Is there a complete gap above band 1 of a hexagonal lattice with plane group p6mm?

An atom in the infinite continuum has H = −∇² + V with

V = −0.8 [cos x + cos y + cos(x − y)] + 0.5 [cos(2x − y) + cos(x − 2y) + cos(x + y)] − 0.5 [cos 2x + cos 2y + cos(2x − 2y)] + 0.4 [cos 3x + cos 3y + cos(3x − 3y)].

The coordinates are the phases bᵢ·r of the cell's reciprocal basis, so ∇² = ∂x² + ∂x∂y + ∂y², with energies in units of ħ²b₁²/2m. Reciprocal vectors G = (h, j) have integer entries, and |G|² = h² + hj + j². Bound Δ = min E₂(k) − max E₁(k), over the whole Brillouin zone of the primitive cell.

Bounds are rounded outwards (lower ones down, upper ones up), and squared distances are rounded up. Percentages and bounds on Δ come from the printed numbers, unless marked “before rounding” or “by slope”.

Term by term V ≥ −(0.8×3 + 0.5×3 + 0.5×3 + 0.4×3) = −6.6, and subdividing the cell proves V ≥ v = −1.94. Treated as separate oscillators (uncertified), the wells give no gap above band 1, to the digits shown.

well at (in units of π) | per primitive cell | V | curvatures κ | quanta √(2κ) | lowest level
(0.16, 0.32) | 6 | −1.94 | 0.832, 3.80 | 1.29, 2.76 | 0.09
(0, 1) | 3 | −1.60 | 3.85, 6.45 | 2.77, 3.59 | 1.58

Symmetry and time reversal leave 1/12 of the zone, a triangle with corners Γ = (0, 0), M = (1/2, 0) and K = (1/3, 1/3), where |k|² ≤ 1/3. Plane waves up to a cutoff give upper bounds. On the rest H(k) ≥ d(G) = (|G| − |k|max)² − 1.94. If every d exceeds 0.4, subtracting Σ V|G⟩⟨G|V/(d − 0.4) over them (Schur) gives a lower matrix, whose levels below 0.4 are lower bounds at every k. Where a coarse search puts the edges, the two matrices give:

G² up to | waves | least d | E₁ at K | E₂ at M
3 | 13 | (√4 − 0.577)² − 1.94 ≈ 0.1 | ≤ −0.763, no lower bound | ≤ 0.182, no lower bound
4 | 19 | (√7 − 0.577)² − 1.94 ≈ 2.3 | [−0.840, −0.808] | [0.016, 0.112]
13 | 55 | (√16 − 0.577)² − 1.94 ≈ 9.8 | [−0.8212, −0.8184] | [0.0691, 0.0711]
27 | 97 | (√28 − 0.577)² − 1.94 ≈ 20.3 | [−0.820376, −0.820369] | [0.069654, 0.069701]

With 97 waves, the symmetry points and corners show that Δ ≤ 0.07 + 0.821 = 0.891:

k | levels for V = 0 | E₁ | E₂
Γ | 0, 1 (×6) | [−0.846, −0.845] | [0.317, 0.318]
M | 1/4 (×2) | [−0.824, −0.823] | [0.069, 0.070]
K | 1/3 (×3) | [−0.821, −0.820] | [0.118, 0.119]

In between, use that H(k) − |k|² is affine in k. Cut the domain into six cells and freeze the lowest state of each centre. Its energy is at least E₁ and convex in k, so the corners prove E₁ ≤ −0.790, as the worst cell keeps the better bound that the same test gave on a larger cell, from which it was cut:

corners | top Ritz value there | bound kept from a larger cell
Γ, (1/4, 0), (1/6, 1/6) | −0.820, −0.826, −0.817 | –
(1/6, 1/6), (1/3, 1/12), K | −0.814, −0.817, −0.786 | −0.790 on (1/6, 1/6), M, K
(1/4, 0), (1/3, 1/12), (1/6, 1/6) | −0.828, −0.818, −0.825 | –
(1/4, 0), M, (1/3, 1/12) | −0.816, −0.804, −0.824 | –
(1/3, 1/12), (5/12, 1/6), K | −0.808, −0.819, −0.803 | –
(1/3, 1/12), M, (5/12, 1/6) | −0.817, −0.816, −0.814 | –

For E₂, cut the domain afresh, and in each cell add to the lower matrix a large multiple of the projector on the centre's lowest state. That has rank one, so the least eigenvalue μ is still at most E₂. For any point c, μ − |k − c|² is concave in k, so its least value at the corners bounds the whole cell. With rounded entries this gives E₂ ≥ 0.054:

corners | μ there | c | squared distance to c | least difference
Γ, (1/4, 0), (1/6, 1/6) | 0.293, 0.155, 0.133 | (1/6, 1/6) | 0.084, 0.021, 0 | 0.133
(1/6, 1/6), (1/3, 1/12), K | 0.130, 0.095, 0.085 | (0.33, 0.23) | 0.042, 0.022, 0.012 | 0.073
(1/4, 0), (1/3, 1/12), (1/6, 1/6) | 0.159, 0.088, 0.145 | (1/3, 1/12) | 0.021, 0, 0.021 | 0.088
(1/4, 0), (3/8, 0), (1/3, 1/12) | 0.154, 0.091, 0.093 | (0.36, 0.03) | 0.017, 0.001, 0.003 | 0.090
(1/3, 1/12), M, K | 0.086, 0.067, 0.089 | (0.44, 0.12) | 0.017, 0.011, 0.035 | 0.054
(3/8, 0), M, (1/3, 1/12) | 0.091, 0.061, 0.093 | M | 0.016, 0, 0.021 | 0.061

Conversely, E₁ ≥ −0.820376 at K and E₂ ≤ 0.069701 at M, so Δ ≤ 0.890077. The slack is the distance to that, as a share of its size. Now bisect the worst cell repeatedly, each half keeping its parent's bound if that is better. Here the corner values and distances aren't rounded. For comparison, the last column uses only that √(E + 1.94) has slope at most 1 in k, with at least as many cells.

cells | max E₁ ≤ | min E₂ ≥ | Δ ≥ | slack | time | Δ ≥, by slope
1 + 1 | −0.729 | 0.018 | 0.747 | 16% | 9 ms | −0.785
6 + 6 | −0.790 | 0.056 | 0.846 | 5.0% | 61 ms | 0.088
24 + 24 | −0.8179 | 0.0696 | 0.8875 | 0.29% | 0.2 s | 0.546
100 + 24 | −0.82033 | 0.06963 | 0.88996 | 0.013% | 0.5 s | 0.733

So 0.88996 ≤ Δ ≤ 0.890077, and the gap is complete. Before rounding, the cutoff's uncertainty in the two levels behind the upper bound makes up 52% of this interval. Discarding the cells whose bounds rule them out puts the maximum within 0.11 of K and the minimum within 0.019 of M, up to symmetry, so the gap is indirect.

The same proof at other depths gives:

V scaled by | max E₁ | min E₂ | Δ
0.25 | [0.104, 0.105] | [0.302, 0.303] | [0.197, 0.199]
0.5 | [−0.173, −0.172] | [0.279, 0.280] | [0.451, 0.453]
0.75 | [−0.485, −0.483] | [0.199, 0.200] | [0.682, 0.685]
1 | [−0.820376, −0.82033] | [0.06963, 0.069701] | [0.88996, 0.890077]